A Schur complement for hard-core bosons on a graph of six sites and eight bonds

The bonds ⟨ij⟩ are 1–2, 2–3, 2–4, 2–5, 2–6, 4–5, 4–6, 5–6. N bosons, at most one to a site, have H = Σ [V nᵢnⱼ − t(bᵢ†bⱼ + bⱼ†bᵢ)]. Enclose the lowest eigenvalue E₀ for
  (a) N = 2; t = 3 on 2–4, 2–5, 2–6 and 2 elsewhere; V = 6 on 4–5, 4–6, 5–6 and 8 elsewhere
  (b) N = 2; t = 2; V = 3 on 1–2, 2–3, −2 on 2–4, 2–5, 2–6 and 6 elsewhere
  (c) N = 2; t = 1; V = 1
  (d) N = 2; t = 3; V = 4

Bounds, including intermediate ones, are rounded outwards (lower ones down, upper ones up). Percentages come from the rounded numbers as printed.

(a) No off-diagonal element is positive, so by Perron–Frobenius some ground state is nonnegative and has every symmetry. Up to the site permutations (4 5 6), (1 3) and (4 5), the amplitudes (with their weights) are ψ₁ on 110000 (2), ψ₂ on 101000 (1), ψ₃ on 100100 (6), ψ₄ on 010100 (3), ψ₅ on 000110 (3). The weight w counts the configurations that share an amplitude. H is symmetric for the squared norm Σ wψ², and ⟨H⟩ = Σ wψ(Hψ)/Σ wψ². On the amplitudes, H acts as
  (Hψ)₁ = 8ψ₁ − 2ψ₂ − 9ψ₃
  (Hψ)₂ = −4ψ₁
  (Hψ)₃ = −3ψ₁ − 4ψ₃ − 2ψ₄
  (Hψ)₄ = −4ψ₃ + 4ψ₄ − 6ψ₅
  (Hψ)₅ = −6ψ₄ + 2ψ₅

Single out ψ₃, which has the lowest diagonal entry. Call its index a, and write Hₐₖ for the coefficient of ψₖ in (Hψ)ₐ. The block Q of the other amplitudes has no positive off-diagonal element. So for any positive vector u, it exceeds the diagonal matrix of the ratios dₖ = (Qu)ₖ/uₖ by a sum of squares. Eliminating those amplitudes then proves H ≥ E, if E is below every dₖ and Σₖ HₐₖHₖₐ/(dₖ − E) ≤ Hₐₐ − E. With u = (1, …, 1) the ratios are 6, −4, −2, −4, and E = −7.47 passes:
  27/(6 + 7.47) + 8/(−2 + 7.47) ≤ 3.4670 ≤ −4 + 7.47 = 3.47.

With u = (8, 5, 7, 5) the ratios are 27/4, −32/5, −2/7, −32/5, and E = −7.12 passes:
  27/(27/4 + 7.12) + 8/(−2/7 + 7.12) ≤ 3.1173 ≤ −4 + 7.12 = 3.12.

For an upper bound, ψ = (6, 3, 9, 5, 3) has Hψ = (−39, −24, −64, −34, −24) and ⟨H⟩ = (−468 − 72 − 3456 − 510 − 216)/(72 + 9 + 486 + 75 + 27) = −1574/223 ≤ −7.0582. Second-order perturbation theory, Hₐₐ − Σₖ HₐₖHₖₐ/(Hₖₖ − Hₐₐ), gives −4 − 9/4 − 1 = −7.25, provably too low.

Hence −7.12 ≤ E₀ ≤ −7.0582, a gap of 0.88% of the trial energy's depth below the best unsymmetrized configuration (at 0). Numerically (uncertified) E₀ ≈ −7.0655, so the lower bound has 88% of the slack.

(b) Now
  (Hψ)₁ = 3ψ₁ − 2ψ₂ − 6ψ₃
  (Hψ)₂ = −4ψ₁
  (Hψ)₃ = −2ψ₁ − 4ψ₃ − 2ψ₄
  (Hψ)₄ = −4ψ₃ − 6ψ₄ − 4ψ₅
  (Hψ)₅ = −4ψ₄ + 2ψ₅

Single out ψ₄. With u = (1, …, 1) the ratios are −5, −4, −6, 2, and E = −9.61 passes:
  8/(−6 + 9.61) + 16/(2 + 9.61) ≤ 3.5942 ≤ −6 + 9.61 = 3.61.

With u = (3, 2, 4, 3) the ratios are −19/3, −6, −11/2, 2, and E = −9.44 passes:
  8/(−11/2 + 9.44) + 16/(2 + 9.44) ≤ 3.4291 ≤ −6 + 9.44 = 3.44.

For an upper bound, ψ = (4, 2, 7, 14, 5) has Hψ = (−34, −16, −64, −132, −46) and ⟨H⟩ = (−272 − 32 − 2688 − 5544 − 690)/(32 + 4 + 294 + 588 + 75) = −9226/993 ≤ −9.2910. Second-order perturbation theory gives −6 − 4 − 2 = −12, provably too low.

Hence −9.44 ≤ E₀ ≤ −9.2910, a gap of 2.0% of the trial energy's depth below the best unsymmetrized configuration (at −2). Numerically E₀ ≈ −9.2987, so the lower bound has 95% of the slack.

(c) Now
  (Hψ)₁ = ψ₁ − ψ₂ − 3ψ₃
  (Hψ)₂ = −2ψ₁
  (Hψ)₃ = −ψ₁ − 2ψ₃ − ψ₄
  (Hψ)₄ = −2ψ₃ − ψ₄ − 2ψ₅
  (Hψ)₅ = −2ψ₄ − ψ₅

Single out ψ₃. With u = (1, …, 1) the ratios are 0, −2, −3, −3, and E = −4.28 passes:
  3/(0 + 4.28) + 2/(−3 + 4.28) ≤ 2.2635 ≤ −2 + 4.28 = 2.28.

For an upper bound, ψ = (5, 2, 7, 9, 6) has Hψ = (−18, −10, −28, −35, −24) and ⟨H⟩ = (−180 − 20 − 1176 − 945 − 432)/(50 + 4 + 294 + 243 + 108) = −2753/699 ≤ −3.9384. Second-order perturbation theory gives −2 − 1 − 2 = −5, provably too low.

Hence −4.28 ≤ E₀ ≤ −3.9384, a gap of 8.7% of the trial energy's depth below the best unsymmetrized configuration (at 0). Numerically E₀ ≈ −3.9413, so the lower bound has over 99% of the slack.

(d) Now
  (Hψ)₁ = 4ψ₁ − 3ψ₂ − 9ψ₃
  (Hψ)₂ = −6ψ₁
  (Hψ)₃ = −3ψ₁ − 6ψ₃ − 3ψ₄
  (Hψ)₄ = −6ψ₃ − 2ψ₄ − 6ψ₅
  (Hψ)₅ = −6ψ₄ − 2ψ₅

Single out ψ₃. With u = (1, …, 1) the ratios are 1, −6, −8, −8, and E = −12.3 passes:
  27/(1 + 12.3) + 18/(−8 + 12.3) ≤ 6.2162 ≤ −6 + 12.3 = 6.3.

With u = (12, 7, 20, 13) the ratios are 9/4, −72/7, −59/10, −146/13, and E = −11.32 passes:
  27/(9/4 + 11.32) + 18/(−59/10 + 11.32) ≤ 5.3108 ≤ −6 + 11.32 = 5.32.

For an upper bound, ψ = (5, 3, 8, 9, 6) has Hψ = (−61, −30, −90, −102, −66) and ⟨H⟩ = (−610 − 90 − 4320 − 2754 − 1188)/(50 + 9 + 384 + 243 + 108) = −4481/397 ≤ −11.2871. Second-order perturbation theory gives −6 − 27/10 − 9/2 = −13.2, provably too low.

Hence −11.32 ≤ E₀ ≤ −11.2871, a gap of 0.29% of the trial energy's depth below the best unsymmetrized configuration (at 0). Numerically E₀ ≈ −11.2928, so the lower bound has 83% of the slack.